Frustrating spins 5/2 on a singly bridged pair of triangles

All 6 sites have spin s = 5/2. H = Σ J Sᵢ·Sⱼ over 7 bonds:
J = 3 on 5–6
J = 2 on 1–3, 2–3, 3–4, 4–5
J = x on 1–2, 4–6
As x rises from 0, bound the first point x* at which the ground state's total spin changes.

Bounds are rounded outwards (lower ones down, upper ones up), and the intercepts and slopes of the states' lines are rounded up. Percentages come from the printed bounds.

Write H = A + xB. For x ≤ 0, Lieb–Mattis applies to the sublattices {1,2,4,6} and {3,5}, of spins 4×5/2 = 10 and 2×5/2 = 5, so S = 5. Let E be the lowest energy with S = 5, and F that of the other 15 sectors. Certified diagonalization (0.6 s) gives, at x = 0:
S | multiplets | energy ≥ | slope ⟨B⟩ ≤
1 | 315 | −64.064 | 11.337
2 | 475 | −68.576 | 10.773
3 | 575 | −72.593 | 10.727
4 | 609 | −76.156 | 11.281
5 | 581 | −79.353 | 12.230
6 | 505 | −71.618 | 12.203
7 | 405 | −62.041 | 12.251
8 | 300 | −50.887 | 12.294
The 8 sectors left out have energy ≥ −59.115.

Split B into solvable pieces:
  S₁·S₂ ≥ −(5/2)×(5/2 + 1) = −8.75
  S₄·S₆ ≥ −(5/2)×(5/2 + 1) = −8.75
So B ≥ −8.75 − 8.75 = −17.5. By Weyl, F ≥ −76.156 − 17.5x while E's state at x = 0 gives E ≤ −79.352 + 12.23x, so x* ≥ 3.196/29.73 ≥ 0.107.

E and F are concave, so they lie above their chords and below their states' lines ⟨A⟩ + x⟨B⟩. The spin holds while one of E's lines is under F's chords, and has changed once one of F's lines is under E's chords. A coarse scan first finds the spin changed at x = 1, so start there.
x = 1: E ≥ −67.236 with line −79.182 + 11.947x, and F ≥ −67.253 (S = 4) with line −74.154 + 6.903x.
  −79.182 + 11.947x minus F's chord is −3.026 at 0 and 0.018 at 1, so x* ≥ 1×3.026/3.044 ≥ 0.9940.
  −74.154 + 6.903x minus E's chord is 5.199 at 0 and −0.015 at 1, so x* ≤ 1×5.199/5.214 ≤ 0.9972.
x = 0.995: E ≥ −67.2956 with line −79.1848 + 11.949x, and F ≥ −67.2866 (S = 4) with line −74.1569 + 6.905x.
  [0, 0.995] is safe: at worst, at 0.995, −67.295 < −67.287.
  −79.1848 + 11.949x minus F's chord is −0.008945 at 0.995 and 0.0172 at 1, so x* ≥ 0.995 + 0.005×0.008945/0.026145 ≥ 0.9967.
  −74.1569 + 6.905x minus E's chord is 0.009175 at 0.995 and −0.0159 at 1, so x* ≤ 0.995 + 0.005×0.009175/0.025075 ≤ 0.9969.

So 0.9967 ≤ x* ≤ 0.9969. The width is 0.020% of the lower end, and Weyl's bound reached 11% of that end. Classical spins start to cant near 1.00. Further diagonalization finds a ground state with S = 4 at x = 0.999 and 1; S = 0 at x = 2; S = 1 at x = 3, 4 and 6; S = 0 at x = 10 and 20.